Ground state of 9 particles with the Yukawa repulsion exp(−2r)/r in a 3D quartic trap

9 identical classical particles move in 3 dimensions, each with the energy U = ρ⁴/4 at distance ρ from the centre. Each of the 36 pairs adds v = exp(−2r)/r, with r the straight-line distance. Enclose the lowest energy E₀ over all configurations.

Bounds are rounded outwards (lower ones down, upper ones up). Gaps come from the printed bounds, and shares of the gap are rounded so that they add up.

The tangent in r² at r = 1.37 gives v ≥ 0.13526 − 0.046959r² (rounded outwards). As Σ_pairs r² ≤ 9 Σρ², each particle is left with U − 0.422631ρ² ≥ −0.17862, and E₀ ≥ 3.261.

The best of 600 numerical descents (point group D3h), with its particles grouped by ρ, and with distances and energies from the unrounded positions:
particles | ρ | nearest r | ΣU | Σv within
9 | 0.95 to 0.96 | 1.084 | 1.854 | 2.181
The total, verified and rounded up, gives E₀ ≤ 4.035.

Let K(x, x′) = Σ_m K_m(ρ, ρ′) P_m(cos γ), with Legendre polynomials of the angle γ at the centre. If each K_m is a positive semidefinite form in a few functions of ρ, then Σ_ij K, with i = j included, is a sum of squares. Subtracting it and sharing the one-body terms among the pairs gives E₀ ≥ 36 min [v − 2K(x, x′) + W(x) + W(x′)] with W = [U − K(x, x)]/8. With functions adapted to the trial configuration above, a semidefinite program picks K at sampled positions, and the minimum is then bounded rigorously on small cells, and far out by the growth of U. Its dual, the relaxed optimum, is a pair distribution that no configuration need have. The table gives its (uncertified) particle count and mean ρ. Gaps are relative to 9a|v′(a)| = 3.04, with a = 1.08 the median nearest distance.
functions for m = 0, 1, … | relaxed optimum | lower bound | gap | seconds
3 1 | 9 at 0.91 | 3.262 | 25% | 6.3
3 1 1 1 | 9 at 0.93 | 3.850 | 6.1% | 5.6
4 2 2 1 1 1 | 9 at 0.95 | 4.002 | 1.1% | 6.9
5 3 2 2 2 1 1 | 9 at 0.95 | 4.002 | 1.1% | 8.4
5 4 3 3 2 2 1 1 1 0 1 | 9 at 0.95 | 4.014 | 0.69% | 8.1

A harmonic costs nothing on a thin shell where its own sum vanishes. On the trial's largest row, the unrounded angles give Σ_ij P_m(cos γ) = 0, 0.002, 0.45, 1.77, 29.8, 9.52, 0.14, 7.76, 3.81, 18.34 for m = 1 to 10. Of the best kernel's gap of 0.021 (with shares from unrounded values), 43% is the trial's Σ_ij K, led by m = 3 (42%). Passing from sampled positions to whole cells loses 4%, and the rest is pairs above the minimum.

In all, 4.014 ≤ E₀ ≤ 4.035, a gap of 0.69% against the tangent's 25%.